From DQG towards DQG+T1+T2, one inequality at a time: cyanamide (H₂NCN), (6e, 6o)

The model geometry is Cs, with these bond lengths in Å: C–N1 1.33; C–N2 1.16; N1–H1, N1–H2 1.01. Angles: N1–C–N2 180°, H1–N1–C 118°, H1–N1–H2 116°. H is the Coulomb Hamiltonian of 6 electrons in the 6 natural orbitals of a ¹A′ CASSCF/cc-pVDZ solution, with 8 inner orbitals (7 a′, 1 a″) kept full. This finite model is defined by its integrals in double precision, and its lower bounds say nothing about the continuum.

Orbitals (Cs labels; main atomic weights):
1 (a′): σ(C–N2); N2 2p 57%, C 2p 20%
2 (a′): π(C–N2); N2 2p 59%, C 2p 38%
3 (a″): π(C–N2); N2 2p 52%, C 2p 47%
4 (a″): π*(C–N2); C 2p 50%, N2 2p 48%
5 (a′): π*(C–N2); C 2p 52%, N2 2p 39%
6 (a′): σ*(C–N2); C 2s 42%, N2 2p 25%

The determinant Φ with occupations |222000⟩ lies at −147.9208 hartree. E is H's lowest singlet eigenvalue, in millihartree (mEh) from there, and −E will be called the correlation energy. Starting from the DQG lower bound, how much does each short violated inequality of type T1 or T2 buy?

Energy bounds are rounded outwards (lower ones down, upper ones up). The gaps and percentages that follow come from the printed numbers.

⟨H⟩ is linear in the one- and two-electron density matrices (the moments), so its minimum under conditions that every state obeys is a lower bound, here certified in interval arithmetic. The minimizing moments are called the optimum. With annihilators a, occupations n = a†a and their total N, ⟨B†B⟩ ≥ 0 for any linear combination B of monomials aa (D), a†a† (Q) or a†a (G). For aaa (T1) or a†aa (T2), the three-electron terms cancel in ⟨B†B + BB†⟩ ≥ 0. The moments are spin-invariant, and obey the sum rules ⟨X(N − 6)⟩ = ⟨XS_z⟩ = 0 for X = 1 or a†a.

Full CI (95 ¹A′ functions) gives a state Ψ with the leading weights |222000⟩ 0.937, |211110⟩ 0.017, |220200⟩ 0.015, |202020⟩ 0.012, |121101⟩ 0.0066, |112011⟩ 0.0063 and occupations 1.980, 1.948, 1.942, 0.058, 0.052, 0.020. Ψ proves E ≤ −119.686 and is numerically exact, so a lower bound's gap to that is its own slack. DQG gives E ≥ −123.90, a gap of 3.5% of the correlation energy, and DQG+T1+T2 gives E ≥ −120.377 (0.58%, in 0.5 s). Each step below finds a few monomials that expose a violation in the last optimum, imposes the condition on all their combinations (a small block of its matrix), and minimizes again. Progress is given as a share of the way from DQG to DQG+T1+T2. Moments are uncertified, and those of the DQG optimum include the occupations 1.978, 1.944, 1.937, 0.063, 0.056, 0.022.

Step 1. The optimum violates T1 on orbitals 1 [σ(C–N2)], 2 [π(C–N2)] and 6 [σ*(C–N2)]. Take B₁ = a₆↑a₂↓a₂↑ and B₂ = a₆↑a₁↓a₁↑ (braces are anticommutators).
rounded mean of | Ψ | DQG
{B₁†, B₁} = n₂↑n₂↓n₆↑ + (1−n₂↑)(1−n₂↓)(1−n₆↑) = 1 − n₂↑ − n₂↓ − n₆↑ + n₂↑n₂↓ + n₂↑n₆↑ + n₂↓n₆↑ | 0.0193 | 0.0202
{B₂†, B₂} = n₁↑n₁↓n₆↑ + (1−n₁↑)(1−n₁↓)(1−n₆↑) | 0.0008 | −0.0002
{B₁†, B₂} = [n₆↑ + (1−n₆↑)]a†₂↑a†₂↓a₁↓a₁↑ = a†₂↑a†₂↓a₁↓a₁↑ | 0.0024 | 0.0041
The last column's −0.0002 for B₂ is already impossible, and the cross term makes it worse. For B = B₁ − 3B₂, ⟨B†B + BB†⟩ = 0.0202 − 9×0.0002 − 6×0.0041 = −0.0062, against 0.0121 in Ψ. Then E ≥ −123.84, up by 0.06, and 1.7% of the way.

Step 2. The optimum violates T1 on orbitals 1 [σ(C–N2)], 5 [π*(C–N2)] and 6 [σ*(C–N2)]. Take B₁ = a₅↓a₅↑a₁↑ and B₂ = a₆↓a₆↑a₁↑.
rounded mean of | Ψ | after step 1
{B₁†, B₁} = n₁↑n₅↑n₅↓ + (1−n₁↑)(1−n₅↑)(1−n₅↓) = 1 − n₁↑ − n₅↑ − n₅↓ + n₁↑n₅↑ + n₁↑n₅↓ + n₅↑n₅↓ | 0.0191 | 0.0182
{B₂†, B₂} = n₁↑n₆↑n₆↓ + (1−n₁↑)(1−n₆↑)(1−n₆↓) | 0.0008 | −0.0003
{B₁†, B₂} = [n₁↑ + (1−n₁↑)]a†₅↑a†₅↓a₆↓a₆↑ = a†₅↑a†₅↓a₆↓a₆↑ | 0.0026 | 0.0038
The last column's −0.0003 for B₂ is already impossible, and the cross term makes it worse. For B = B₁ − 3B₂, ⟨B†B + BB†⟩ = 0.0182 − 9×0.0003 − 6×0.0038 = −0.0073, against 0.0107 in Ψ. Then E ≥ −123.79, up by 0.05, and 3.1% of the way.

Step 3. The optimum violates T1 on orbitals 3 [π(C–N2)], 4 [π*(C–N2)] and 6 [σ*(C–N2)]. Take B₁ = a₆↓a₆↑a₃↑ and B₂ = a₄↓a₄↑a₃↑.
rounded mean of | Ψ | after step 2
{B₁†, B₁} = n₃↑n₆↑n₆↓ + (1−n₃↑)(1−n₆↑)(1−n₆↓) = 1 − n₃↑ − n₆↑ − n₆↓ + n₃↑n₆↑ + n₃↑n₆↓ + n₆↑n₆↓ | 0.0271 | 0.0294
{B₂†, B₂} = n₃↑n₄↑n₄↓ + (1−n₃↑)(1−n₄↑)(1−n₄↓) | 0.0008 | −0.0002
{B₁†, B₂} = [n₃↑ + (1−n₃↑)]a†₆↑a†₆↓a₄↓a₄↑ = a†₆↑a†₆↓a₄↓a₄↑ | 0.0029 | 0.0045
The last column's −0.0002 for B₂ is already impossible, and the cross term makes it worse. For B = B₁ − 4B₂, ⟨B†B + BB†⟩ = 0.0294 − 16×0.0002 − 8×0.0045 = −0.0098, against 0.0167 in Ψ. Then E ≥ −123.78, up by 0.01, and 3.4% of the way.

Step 4. The optimum violates T1 on orbitals 3 [π(C–N2)], 4 [π*(C–N2)] and 6 [σ*(C–N2)]. Take B₁ = a₆↓a₆↑a₄↑ and B₂ = a₄↑a₃↓a₃↑.
rounded mean of | Ψ | after step 3
{B₁†, B₁} = n₄↑n₆↑n₆↓ + (1−n₄↑)(1−n₆↑)(1−n₆↓) = 1 − n₄↑ − n₆↑ − n₆↓ + n₄↑n₆↑ + n₄↑n₆↓ + n₆↑n₆↓ | 0.9585 | 0.9558
{B₂†, B₂} = n₃↑n₃↓n₄↑ + (1−n₃↑)(1−n₃↓)(1−n₄↑) | 0.0008 | 0.0000
{B₁†, B₂} = [n₄↑ + (1−n₄↑)]a†₆↑a†₆↓a₃↓a₃↑ = a†₆↑a†₆↓a₃↓a₃↑ | −0.0161 | −0.0264
In the last column B₂ has a mean square of about zero, which by Cauchy–Schwarz leaves no room for such a cross term. For B = B₁ + 23B₂, ⟨B†B + BB†⟩ = 0.9558 + 529×0.0000 − 46×0.0264 = −0.2586, against 0.6411 in Ψ. Then E ≥ −123.77, up by 0.01, and 3.7% of the way.

Step 5. The optimum violates T1 on orbitals 2 [π(C–N2)], 5 [π*(C–N2)] and 6 [σ*(C–N2)]. Take B₁ = a₆↓a₆↑a₂↑ and B₂ = a₅↓a₅↑a₂↑.
rounded mean of | Ψ | after step 4
{B₁†, B₁} = n₂↑n₆↑n₆↓ + (1−n₂↑)(1−n₆↑)(1−n₆↓) = 1 − n₂↑ − n₆↑ − n₆↓ + n₂↑n₆↑ + n₂↑n₆↓ + n₆↑n₆↓ | 0.0244 | 0.0263
{B₂†, B₂} = n₂↑n₅↑n₅↓ + (1−n₂↑)(1−n₅↑)(1−n₅↓) | 0.0008 | −0.0001
{B₁†, B₂} = [n₂↑ + (1−n₂↑)]a†₆↑a†₆↓a₅↓a₅↑ = a†₆↑a†₆↓a₅↓a₅↑ | 0.0026 | 0.0037
The last column's −0.0001 for B₂ is already impossible, and the cross term makes it worse. For B = B₁ − 5B₂, ⟨B†B + BB†⟩ = 0.0263 − 25×0.0001 − 10×0.0037 = −0.0132, against 0.0184 in Ψ. Then E ≥ −123.76, up by 0.01, and 4.0% of the way.

Step 6. The optimum violates T1 on orbitals 2 [π(C–N2)], 5 [π*(C–N2)] and 6 [σ*(C–N2)]. Take B₁ = a₆↓a₆↑a₅↑ and B₂ = a₅↑a₂↓a₂↑.
rounded mean of | Ψ | after step 5
{B₁†, B₁} = n₅↑n₆↑n₆↓ + (1−n₅↑)(1−n₆↑)(1−n₆↓) = 1 − n₅↑ − n₆↑ − n₆↓ + n₅↑n₆↑ + n₅↑n₆↓ + n₆↑n₆↓ | 0.9614 | 0.9597
{B₂†, B₂} = n₂↑n₂↓n₅↑ + (1−n₂↑)(1−n₂↓)(1−n₅↑) | 0.0008 | −0.0001
{B₁†, B₂} = [n₅↑ + (1−n₅↑)]a†₆↑a†₆↓a₂↓a₂↑ = a†₆↑a†₆↓a₂↓a₂↑ | −0.0157 | −0.0221
The last column's −0.0001 for B₂ is already impossible, and the cross term makes it worse. For B = B₁ + 26B₂, ⟨B†B + BB†⟩ = 0.9597 − 676×0.0001 − 52×0.0221 = −0.2571, against 0.6858 in Ψ. Then E ≥ −123.76, with no visible gain.

Step 7. The optimum violates T1 on orbitals 1 [σ(C–N2)], 2, 3 [π(C–N2)], 5 [π*(C–N2)] and 6 [σ*(C–N2)]. Take B₁ = a₅↑a₃↑a₂↑ and B₂ = a₆↑a₃↑a₁↑.
rounded mean of | Ψ | after step 6
{B₁†, B₁} = n₂↑n₃↑n₅↑ + (1−n₂↑)(1−n₃↑)(1−n₅↑) = 1 − n₂↑ − n₃↑ − n₅↑ + n₂↑n₃↑ + n₂↑n₅↑ + n₃↑n₅↑ | 0.0006 | 0.0007
{B₂†, B₂} = n₁↑n₃↑n₆↑ + (1−n₁↑)(1−n₃↑)(1−n₆↑) | 0.0007 | 0.0003
{B₁†, B₂} = [n₃↑ + (1−n₃↑)]a†₂↑a†₅↑a₆↑a₁↑ = a†₂↑a†₅↑a₆↑a₁↑ | 0.0006 | 0.0010
In the last column the cross term's size exceeds the Cauchy–Schwarz limit √(0.0007×0.0003) = 0.0005. For B = B₁ − B₂, ⟨B†B + BB†⟩ = 0.0007 + 0.0003 − 2×0.0010 = −0.0010, against 0.0001 in Ψ. Then E ≥ −123.66, up by 0.10, and 6.8% of the way.

Step 8. The optimum violates T1 on orbitals 1 [σ(C–N2)], 2, 3 [π(C–N2)], 4 [π*(C–N2)] and 6 [σ*(C–N2)]. Take B₁ = a₄↑a₃↑a₂↑ and B₂ = a₆↑a₂↑a₁↑.
rounded mean of | Ψ | after step 7
{B₁†, B₁} = n₂↑n₃↑n₄↑ + (1−n₂↑)(1−n₃↑)(1−n₄↑) = 1 − n₂↑ − n₃↑ − n₄↑ + n₂↑n₃↑ + n₂↑n₄↑ + n₃↑n₄↑ | 0.0006 | 0.0006
{B₂†, B₂} = n₁↑n₂↑n₆↑ + (1−n₁↑)(1−n₂↑)(1−n₆↑) | 0.0007 | 0.0004
{B₁†, B₂} = −[n₂↑ + (1−n₂↑)]a†₃↑a†₄↑a₆↑a₁↑ = −a†₃↑a†₄↑a₆↑a₁↑ | −0.0006 | −0.0010
In the last column the cross term's size exceeds the Cauchy–Schwarz limit √(0.0006×0.0004) = 0.0005. For B = B₁ + B₂, ⟨B†B + BB†⟩ = 0.0006 + 0.0004 − 2×0.0010 = −0.0010, against 0.0001 in Ψ. Then E ≥ −123.50, up by 0.16, and 11% of the way.

Some later steps, taken in the same way:
step | type | the block's lowest eigenvalue | E ≥ | of the way | gap over −E
10 | T1 | −0.00060 | −123.45 | 13% | 3.1%
15 | T1 | −0.00078 | −123.16 | 21% | 2.9%
20 | T1 | −0.00018 | −123.04 | 24% | 2.8%
30 | T1 | −0.000024 | −123.00 | 26% | 2.8%
33 | T2 | −0.000002 | −123.00 | 26% | 2.8%

At step 10, withdrawing the block of step 1, 2, 3, 4, 5, 6, 7 or 8 would cost 0.05, 0.03, 0.01, 0.01, under 0.01, 0.02, 0.23 or 0.20 mEh. After step 33 the search finds nothing more to add. After step 33, the whole matrices still have an eigenvalue of −0.00048 in T1 and −0.0016 in T2.